He₃⁵⁺ as a right-angled triangle: a two-sided bound from Temple's inequality, with the next level bounded by Sturmians

An electron moves around these fixed nuclei, with positions (x, y, z) in bohr:
  1: charge 2 at (−0.233, −0.327, 0)
  2: charge 2 at (0.467, −0.327, 0)
  3: charge 2 at (−0.233, 0.653, 0)
E is the ground-state energy. In atomic units, without the constant repulsion between the nuclei, H = −∇²/2 + V, where V is the sum over the nuclei of −(charge)/(distance from the nucleus). Write Δ for ∇².
A variational calculation with many Gaussians gives E ≈ −7.213 (computed). It guides the search, but the proof does not rely on it. The task is to bound E from both sides, without a basis set. Proved bounds are rounded outwards at each step, and the window comes from the printed bounds.

Let E₁ be the next level among states that are even in z, as the lowest one is. On these states (H − E)(H − E₁) ≥ 0, as no level lies between. For a trial state with mean ⟨H⟩ < E₁ and variance σ² = ⟨H²⟩ − ⟨H⟩², that gives
  ⟨H⟩ − σ²/(E₁ − ⟨H⟩) ≤ E ≤ ⟨H⟩ (Temple's inequality).
E₁ may be replaced by a proved lower bound that is still above ⟨H⟩, but not by a variational estimate, which is too high. So first bound E₁ from below.

Let T = (k² − ∇²)/2. By the Birman–Schwinger principle, H has as many levels below −k²/2 as −kT⁻¹V has eigenvalues above k. For one nucleus of charge Z, that operator's eigenvalues are Z/n, and its eigenfunctions are the Sturmians of shell n, which are hydrogen-like orbitals that all have the exponent k. Keep the shells n ≤ N on each nucleus, and raise its other eigenvalues to Z/(N + 1). In the inner product ⟨f|T|g⟩, that gives
  −kT⁻¹V ≤ C + F,
where the number C is the sum of Z/(N + 1) over the nuclei, and F is the sum of Z(1/n − 1/(N + 1)) times the projection on each shell that is kept. F has finite rank, so its eigenvalues are those of a small matrix of the Sturmians' overlaps. These are polynomials times exponentials, such as (1 + kR) exp(−kR) for two 1s Sturmians a distance R apart. If C plus F's second largest eigenvalue on these states is at most k, then E₁ ≥ −k²/2. Each step tries one more shell on each group of nuclei, up to N = 3, and keeps the best if it gains enough. Here are the smallest such k, rounded up, as shells are added, where N is listed for the groups of nuclei {1}, {2} and {3}:
  N | size of the matrix | C | k | F's two largest eigenvalues | −k²/2, rounded down
  1, 1, 1 | 3 | 3.000 | 3.97 | 1.275, 0.966 | −7.89
  2, 1, 1 | 6 | 2.667 | 3.69 | 1.596, 1.015 | −6.81 (kept)
  1, 2, 1 | 6 | 2.667 | 3.72 | 1.579, 1.046 | −6.92
  1, 1, 2 | 6 | 2.667 | 3.86 | 1.450, 1.188 | −7.45
  3, 1, 1 | 12 | 2.500 | 3.62 | 1.765, 1.115 | −6.56
  2, 2, 1 | 9 | 2.333 | 3.48 | 1.904, 1.144 | −6.06 (kept)
  2, 1, 2 | 9 | 2.333 | 3.62 | 1.743, 1.280 | −6.56
  3, 2, 1 | 15 | 2.167 | 3.44 | 2.070, 1.265 | −5.92
  2, 3, 1 | 15 | 2.167 | 3.45 | 2.067, 1.281 | −5.96
  2, 2, 2 | 12 | 2.000 | 3.35 | 2.083, 1.343 | −5.62 (kept)
  3, 2, 2 | 18 | 1.833 | 3.29 | 2.263, 1.452 | −5.42
  2, 3, 2 | 18 | 1.833 | 3.28 | 2.265, 1.442 | −5.38 (kept)
  2, 2, 3 | 18 | 1.833 | 3.32 | 2.227, 1.481 | −5.52
  3, 3, 2 | 24 | 1.667 | 3.23 | 2.443, 1.562 | −5.22 (kept)
  2, 3, 3 | 24 | 1.667 | 3.24 | 2.417, 1.571 | −5.25
One more step, not shown, raises the bound by less than 5% of its distance from the computed E, so it is not kept. At k = 3.23, the condition was verified in interval arithmetic, which proves E₁ ≥ −5.22.

Terms that are alike share a coefficient, and are written as sums:
  Σ is over all the nuclei
  Σ_B is over nucleus 2
  Σ_C is over nucleus 3
  Σ_K is over the pair (1, 2), 0.70 apart
  Σ_L is over the pair (1, 3), 0.98 apart
  Σ_M is over the pair (2, 3), 1.2 apart
  Σ_T is over the triple (1, 2, 3)
Inside a sum, a, b and d are the electron's distances from the first, second and third nucleus. So |∇a| = 1 and Δa = 2/a, and c = ∇a·∇b is the cosine of the angle between the directions to the two nuclei. Also r² = x² + y² + z².

Now take ψ = P, with P a combination of Slater-like functions, so that Hψ = VP − ΔP/2. The variance is the mean square of Hψ/ψ − ⟨H⟩, the deviation of the local energy. The tables of regions show where that is large, but do not steer the search. Each round scans a fixed list of functions, with exponents and constants sized from the variational calculation, skipping any that are nearly combinations of those in use. Of the candidates that do not raise ⟨H⟩ too far, it keeps the one that gives the least σ². The others shown are sampled afterwards, favouring a low σ² or ⟨H⟩ but leaving out near-ties with the one kept. These rounds are only computed, and the last state is then treated rigorously.

Using the computed E, draw an exponent at random near 0.9√(−2E), and round it. Start with equal orbitals on all the nuclei, P = Σ(exp(−3.3a)).
Then ⟨H⟩ ≈ −6.87 and σ² ≈ 8.6. Temple's correction is about 8.6/1.7 ≈ 5.1.

Round 1. The variance comes from these regions:
  region | probability | share of σ² | mean deviation there
  within 0.3 of nucleus 1 | 10% | 21% | 1.1
  within 0.3 of nucleus 2 | 10% | 25% | 1.9
  within 0.3 of nucleus 3 | 8% | 38% | 4
  in between | 69% | 16% | −0.9
  over 1 from every nucleus | 3% | under 0.5% | −0.14
Some of the candidates have these Laplacians:
  f = Σ_B(exp(−6a)), Δf = Σ_B((36 − 12/a) exp(−6a)).
  f = Σ_B(a exp(−10a)), Δf = Σ_B((2/a − 40 + 100a) exp(−10a)).
With the coefficients that minimize σ² for each of the 90 candidates, the results include:
  function | its coefficient | ⟨H⟩ | σ²
  Σ_B(exp(−6a)) | −0.29 | −6.891 | 6.79
  Σ_T(exp(−1.1a − 1.1b − 1.1d)) | 8.1 | −7.163 | 0.269
  Σ_T((a + b + d) exp(−1.1a − 1.1b − 1.1d)) | 2.5 | −7.012 | 1.10
  Σ_B(a exp(−10a)) | 1.1 | −6.857 | 7.99
Keep Σ_T(exp(−1.1a − 1.1b − 1.1d)). Rounded, P = Σ(exp(−3.3a)) + 8 Σ_T(exp(−1.1a − 1.1b − 1.1d)).
Then ⟨H⟩ ≈ −7.16 and σ² ≈ 0.27. Temple's correction is about 0.27/1.9 ≈ 0.14.

Round 2. The variance comes from these regions:
  region | probability | share of σ² | mean deviation there
  within 0.3 of nucleus 1 | 10% | 21% | −0.7
  within 0.3 of nucleus 2 | 7% | 7% | −0.4
  within 0.3 of nucleus 3 | 5% | 33% | 0.8
  in between | 75% | 37% | 0.05
  over 1 from every nucleus | 3% | 2% | 0.37
Some of the candidates have these Laplacians:
  f = Σ_K(exp(−2.64a − 0.66b)), Δf = Σ_K((−5.28/a − 1.32/b + 0.4356(17 + 8c)) exp(−2.64a − 0.66b)).
  f = Σ_C(exp(−10a)), Δf = Σ_C((100 − 20/a) exp(−10a)).
  f = Σ_M(exp(−3.3b)/(2 + a)), Δf = Σ_M((−6.6/(b(2 + a)) + 10.89/(2 + a) − 2/(a(2 + a)²) + 6.6c/(2 + a)² + 2/(2 + a)³) exp(−3.3b)).
With the coefficients that minimize σ² for each of the 89 candidates, the results include:
  function | its coefficient | ⟨H⟩ | σ²
  Σ_K(exp(−2.64a − 0.66b)) | 1.0 | −7.187 | 0.159
  Σ_C(exp(−10a)) | −0.099 | −7.166 | 0.201
  Σ_M(exp(−3.3b)/(2 + a)) | −1.4 | −7.192 | 0.148
  Σ_T(abd exp(−1.1a − 1.1b − 1.1d)) | no gain (meaning under about 1%)
Keep Σ_M(exp(−3.3b)/(2 + a)). Rounded, P = Σ(exp(−3.3a)) + 7 Σ_T(exp(−1.1a − 1.1b − 1.1d)) − 1.4 Σ_M(exp(−3.3b)/(2 + a)).
Then ⟨H⟩ ≈ −7.191 and σ² ≈ 0.15. Temple's correction is about 0.15/2.0 ≈ 0.075.

Round 3. The variance comes from these regions:
  region | probability | share of σ² | mean deviation there
  within 0.3 of nucleus 1 | 10% | 17% | −0.40
  within 0.3 of nucleus 2 | 8% | 17% | −0.2
  within 0.3 of nucleus 3 | 3% | 1% | −0.11
  in between | 75% | 60% | 0.06
  over 1 from every nucleus | 4% | 5% | 0.42
Some of the candidates have these Laplacians:
  f = Σ_L((a + b)² exp(−1.65a − 1.65b)), Δf = Σ_L((4(a + b)/a − 3.3(a + b)²/a + 4(a + b)/b − 3.3(a + b)²/b + 4(1 + c) − 13.2(1 + c)(a + b) + 5.445(1 + c)(a + b)²) exp(−1.65a − 1.65b)).
  f = Σ_K(ab exp(−1.65a − 1.65b)), Δf = Σ_K((2a/b + 2b/a − 3.3a(2 + c) − 3.3b(2 + c) + 2c + 5.445ab(1 + c)) exp(−1.65a − 1.65b)).
  f = y exp(−3.3√(1 + r²))/(1 + r²), Δf = (−16.5y/((1 + r²)√(1 + r²)) − 10y/(1 + r²)² + 10.89r²y/(1 + r²)² + 16.5r²y/((1 + r²)²√(1 + r²)) + 8r²y/(1 + r²)³) exp(−3.3√(1 + r²)).
  f = Σ_M(ab exp(−1.65a − 1.65b)), Δf = Σ_M((2a/b + 2b/a − 3.3a(2 + c) − 3.3b(2 + c) + 2c + 5.445ab(1 + c)) exp(−1.65a − 1.65b)).
  f = Σ_K((a − b)² exp(−1.65a − 1.65b)), Δf = Σ_K((4(a − b)/a − 3.3(a − b)²/a − 4(a − b)/b − 3.3(a − b)²/b + 4(1 − c) + 5.445(1 + c)(a − b)²) exp(−1.65a − 1.65b)).
With the coefficients that minimize σ² for each of the 88 candidates, the results include:
  function | its coefficient | ⟨H⟩ | σ²
  Σ_L((a + b)² exp(−1.65a − 1.65b)) | −0.048 | −7.194 | 0.146
  Σ_K(ab exp(−1.65a − 1.65b)) | no gain
  y exp(−3.3√(1 + r²))/(1 + r²) | −7.7 | −7.206 | 0.0982
  Σ_M(ab exp(−1.65a − 1.65b)) | no gain
  Σ_K((a − b)² exp(−1.65a − 1.65b)) | −1.2 | −7.205 | 0.0824
Keep Σ_K((a − b)² exp(−1.65a − 1.65b)). Rounded, P = Σ(exp(−3.3a)) + 4 Σ_T(exp(−1.1a − 1.1b − 1.1d)) − 2 Σ_M(exp(−3.3b)/(2 + a)) − 1.2 Σ_K((a − b)² exp(−1.65a − 1.65b)).
Then ⟨H⟩ ≈ −7.205 and σ² ≈ 0.083. Temple's correction is about 0.083/2.0 ≈ 0.042.

Round 4. The variance comes from these regions:
  region | probability | share of σ² | mean deviation there
  within 0.3 of nucleus 1 | 11% | 21% | −0.32
  within 0.3 of nucleus 2 | 9% | 17% | −0.04
  within 0.3 of nucleus 3 | 3% | 11% | −0.3
  in between | 74% | 42% | 0.04
  over 1 from every nucleus | 3% | 9% | 0.44
Some of the candidates have these Laplacians:
  f = Σ_L(a exp(−3.3b)), Δf = Σ_L((2/a − 6.6a/b + 10.89a − 6.6c) exp(−3.3b)).
  f = Σ_B(exp(−10a)), Δf = Σ_B((100 − 20/a) exp(−10a)).
  f = exp(−3.3√(0.3 + r²)), Δf = (10.89r²/(0.3 + r²) + 3.3r²/((0.3 + r²)√(0.3 + r²)) − 9.9/√(0.3 + r²)) exp(−3.3√(0.3 + r²)).
  f = Σ_K(exp(−0.66a − 2.64b)), Δf = Σ_K((−1.32/a − 5.28/b + 0.4356(17 + 8c)) exp(−0.66a − 2.64b)).
  f = y exp(−6√(1 + r²)), Δf = (36r²y/(1 + r²) + 6r²y/((1 + r²)√(1 + r²)) − 30y/√(1 + r²)) exp(−6√(1 + r²)).
With the coefficients that minimize σ² for each of the 87 candidates, the results include:
  function | its coefficient | ⟨H⟩ | σ²
  Σ_L(a exp(−3.3b)) | −0.16 | −7.2086 | 0.0678
  Σ_B(exp(−10a)) | −0.037 | −7.2063 | 0.0621
  exp(−3.3√(0.3 + r²)) | −1.5 | −7.2061 | 0.0587
  Σ_K(exp(−0.66a − 2.64b)) | −0.12 | −7.2057 | 0.0775
  y exp(−6√(1 + r²)) | −45 | −7.2070 | 0.0766
Keep exp(−3.3√(0.3 + r²)). Rounded, P = Σ(exp(−3.3a)) + 6.5 Σ_T(exp(−1.1a − 1.1b − 1.1d)) − 2 Σ_M(exp(−3.3b)/(2 + a)) − Σ_K((a − b)² exp(−1.65a − 1.65b)) − 1.5 exp(−3.3√(0.3 + r²)).
Then ⟨H⟩ ≈ −7.206 and σ² ≈ 0.060. Temple's correction is about 0.060/2.0 ≈ 0.030.

Round 5. The variance comes from these regions:
  region | probability | share of σ² | mean deviation there
  within 0.3 of nucleus 1 | 11% | 20% | −0.19
  within 0.3 of nucleus 2 | 9% | 29% | 0.09
  within 0.3 of nucleus 3 | 3% | 2% | −0.08
  in between | 74% | 38% | within ±0.005
  over 1 from every nucleus | 3% | 11% | 0.42
Some of the candidates have these Laplacians:
  f = Σ_L(ab exp(−1.65a − 1.65b)), Δf = Σ_L((2a/b + 2b/a − 3.3a(2 + c) − 3.3b(2 + c) + 2c + 5.445ab(1 + c)) exp(−1.65a − 1.65b)).
  f = Σ_K(exp(−1.65a − 1.65b)/(a + b)), Δf = Σ_K((−3.3/(a(a + b)) − 3.3/(b(a + b)) + 5.445(1 + c)/(a + b) − 2/(a(a + b)²) − 2/(b(a + b)²) + 6.6(1 + c)/(a + b)² + 4(1 + c)/(a + b)³) exp(−1.65a − 1.65b)).
  f = Σ_K((b² − a²) exp(−6b)), Δf = Σ_K((12a²/b − 36b − 36a² + 24ac + 36b²) exp(−6b)).
  f = Σ_K(ab exp(−3a − 3b)), Δf = Σ_K((2a/b + 2b/a − 6a(2 + c) − 6b(2 + c) + 2c + 18ab(1 + c)) exp(−3a − 3b)).
With the coefficients that minimize σ² for each of the 86 candidates, the results include:
  function | its coefficient | ⟨H⟩ | σ²
  Σ_L(a exp(−3.3b)) | −0.099 | −7.2081 | 0.0554
  Σ_L(ab exp(−1.65a − 1.65b)) | −0.28 | −7.2084 | 0.0523
  Σ_K(exp(−1.65a − 1.65b)/(a + b)) | −0.17 | −7.2068 | 0.0439
  Σ_K((b² − a²) exp(−6b)) | 0.089 | −7.2067 | 0.0508
  y exp(−3.3√(1 + r²))/(1 + r²) | −4.5 | −7.2093 | 0.0474
  Σ_K(ab exp(−3a − 3b)) | 4.1 | −7.2092 | 0.0297
Keep Σ_K(ab exp(−3a − 3b)). Rounded, P = Σ(exp(−3.3a)) + 6.7 Σ_T(exp(−1.1a − 1.1b − 1.1d)) − 2 Σ_M(exp(−3.3b)/(2 + a)) − 0.6 Σ_K((a − b)² exp(−1.65a − 1.65b)) − 2 exp(−3.3√(0.3 + r²)) + 4 Σ_K(ab exp(−3a − 3b)).
Then ⟨H⟩ ≈ −7.209 and σ² ≈ 0.030. Temple's correction is about 0.030/2.0 ≈ 0.015.
One more round still finds a gain, but only five rounds were planned, so stop here.

For the last state kept, integration with interval arithmetic on boxes, with separate bounds at the nuclei and far away, gives −7.2105 ≤ ⟨H⟩ ≤ −7.2078 and σ² ≤ 0.0304. Temple's correction is at most 0.0304/1.98 ≤ 0.0154, which proves −7.2259 ≤ E ≤ −7.2078, a window of 0.018.